Weighted clusters for the spin-1/2 Heisenberg model on the triangular kagome lattice, J = (−0.4, 1)

Spins 1/2 sit on the infinite triangular kagome lattice (a kagome lattice with a small triangle set into each triangle). Its 2D cell has nine sites (A1 to A3, B1 to B6), and B5(0,−1) is B5 shifted by (0,−1) cells. Each cell's 18 bonds form two symmetry classes:
class 1, J₁ = −0.4: A1–B1, A1–B3, A1–B5(0,−1), A1–B6(0,−1), A2–B1, A2–B2, A2–B4, A2–B5, A3–B2, A3–B3, A3–B4(−1,0), A3–B6(−1,0) (making a connected net)
class 2, J₂ = 1: B1–B2, B1–B3, B2–B3, B4–B5, B4–B6, B5–B6 (making triangles)
H = Σ J Sᵢ·Sⱼ counts each bond once, with ħ = 1. Bound the ground-state energy per site, e.

Bounds are rounded outwards (lower ones down, upper ones up), and a tiny safety margin can shift even round values. Unless stated otherwise, gaps and percentages come from the printed numbers.

Let c₁, c₂ be the means of ⟨S·S⟩ over each class. Then e = −(8/15)c₁ + (2/3)c₂. Adding angular momenta shows −c₁ ≥ −1/4 on a bond and 3c₂ ≥ −3/4 on a triangle (B1, B2, B3). Multiplying by 8/15 and 2/9 and summing gives e ≥ −0.3000.

Any state bounds e from above. These repeat a unit along the given cell vectors, perhaps with commuting or disjoint gates on top, so that interval arithmetic can evaluate them on the infinite lattice.
optimized unit | repeated by | e ≤
nine unentangled spins | (1,0) (0,1) | −0.15 + 10⁻⁶
nine spins with 18 commuting gates exp(−iθSᶻSᶻ), one a bond, in local axes | (1,0) (0,1) | −0.2157
one 16-site and one 11-site cluster | (1,1) (1,−2) | −0.2179
one 16-site and one 11-site cluster joined by three 4-site and two 3-site gates | (1,1) (1,−2) | −0.2187

For Anderson's cluster bound, spread one cell's total couplings, −4.8 for c₁ and 6 for c₂, over the matching terms in a cluster, to make an operator W. Averaged over its symmetry copies, ⟨W⟩ = 9e in the ground state, so e ≥ λ/9 for its lowest eigenvalue λ. The weights can be tuned, and other terms added with weights that cancel over equivalent places, since neither changes that average. These are six of 49 clusters tried with tuned weights, each the best trade-off of bound and simplicity in its size range, except II, picked as a weaker contrast:
I, B1 with two of its four neighbours and one further site: B1, B2, B3, A3
II, A1 with its four neighbours: A1, B1, B3, B5(0,−1), B6(0,−1)
III, B1 with its four neighbours and three further sites: B1, B2, B3, A3, A1, A2, B4(−1,0), B6(−1,0)
IV, A1 with its four neighbours and six further sites: A1, B1, B3, B5(0,−1), B6(0,−1), B2, B4(0,−1), A2, A3, A2(0,−1), A3(1,−1)
V, a class-2 triangle with its three neighbours and seven further sites: B1, B2, B3, A1, A2, A3, B5(0,−1), B6(0,−1), B4(0,−1), B5, B6(−1,0), A2(0,−1), A3(1,−1)
VI, A1 with its four neighbours and ten further sites: A1, B1, B3, B5(0,−1), B6(0,−1), B2, B4(0,−1), A2, A3, A2(0,−1), A3(1,−1), B4, B2(0,−1), B4(−1,0), B2(1,−1)

The table has certified lower bounds on e, with the number of free weights in brackets. The gap is from a row's best bound to the best trial state's energy, relative to that energy's magnitude, 0.2187.
cluster | sites | bonds by class | equal weights | tuned weights | added pair terms | added four-site terms | gap | seconds
I | 4 | 2+3 | −0.2793 | −0.2241 (1) | none free | none free | 2.5% | <0.1
II | 5 | 4+2 | −0.5001 | none free | none free | none free | 129% | <0.1
III | 8 | 8+4 | −0.2931 | −0.2233 (5) | −0.2229 (7) | −0.2228 (25) | 1.9% | 0.2
IV | 11 | 12+6 | −0.2222 | −0.2218 (3) | −0.2207 (5) | −0.2206 (20) | 0.87% | 0.6
V | 13 | 14+6 | −0.2317 | −0.2218 (9) | −0.2207 (24) | not run | 0.91% | 8
VI | 15 | 16+6 | −0.2389 | −0.2218 (4) | −0.2207 (11) | not run | 0.91% | 56
On IV, tuned weights close 11% of the gap from −0.2222, added pair terms 31% and added four-site terms 2.9%. The 4 sites of I beat the 5 of II by 0.276.

Number the sites of IV from 1 to 11. Each row's terms share its weight evenly.
for | terms | equal weight | mean in a ground state of that W | tuned weight
c₁ | 1–2, 1–3, 1–4, 1–5 | −1.6 | 0.117 | −2.63
c₁ | 2–8, 3–9, 4–10, 5–11 | −1.6 | 0.119 | −1.06
c₁ | 6–8, 6–9, 7–10, 7–11 | −1.6 | 0.112 | −1.11
c₂ | 2–3, 4–5 | 2 | −0.219 | 2.23
c₂ | 2–6, 3–6, 4–7, 5–7 | 4 | −0.251 | 3.77
Equal weights let c₂ be −0.251 on 2–6 but −0.219 on the equivalent 2–3. Tuning gives these two terms the weights 0.94 and 1.1, and both means become −0.241 in a mixture of the tuned W's lowest states. For total Sᶻ = 1/2, 3/2, 5/2, 7/2, 9/2, W's lowest levels are −1.9961, −1.9954, −1.9842, −1.9749, −0.8389, and no other sector goes below the least of them. With these rounded weights, interval Cholesky factorization proves W ≥ −1.9962, so e ≥ −0.2218.

That optimum still tells apart operators that the lattice makes equivalent. Added terms equalize the sets (a) and (b) in turn.
set | added terms | mean just before its turn | weight
(a) | S·S on 1–6, 1–7 | −0.333 | 0.119
(a) | S·S on 2–9, 3–8, 4–11, 5–10 | −0.444 | −0.119
(b) | S·S on 1–8, 1–9, 1–10, 1–11 | −0.142 | −0.038
(b) | S·S on 8–9, 10–11 | −0.105 | 0.038
The five earlier weights are now −1.601, −1.481, −1.718, 1.974, 4.026. With this rounding, W ≥ −1.9861, so e ≥ −0.2207, a gain of 0.0011. With unrounded weights, the two steps bring 90% and 10% of the gain.

The best lower bound is the table's entry for IV with added four-site terms, whose certificate isn't printed. So −0.2206 ≤ e ≤ −0.2187. Diagonalizing 18 sites with periods (1,0) (1,−2) gives an uncertified −0.2200.

Retuning cluster IV, without added terms, at other values of J₁ gives these bounds, beside its uncertified means:
J₁ | e ≥ | c₁ | c₂
−1 | −0.3192 | 0.13 | −0.23
−0.8 | −0.2859 | 0.12 | −0.23
−0.6 | −0.2533 | 0.12 | −0.24
−0.2 | −0.1923 | 0.11 | −0.25
0 | −0.1667 | −0.03 | −0.25
0.4 | −0.2856 | −0.22 | −0.25
Used as a trial state at another J₁, the original ground state has energy e + ((4/3)c₁)(J₁ + 0.4), which can't be below that row's bound. Since e ≤ −0.2187, J₁ = −0.2 gives c₁ ≥ (−0.1923 + 0.2187)/(4/15) ≥ 0.099 and J₁ = −1 gives c₁ ≤ (−0.3192 + 0.2187)/(−0.8) ≤ 0.126.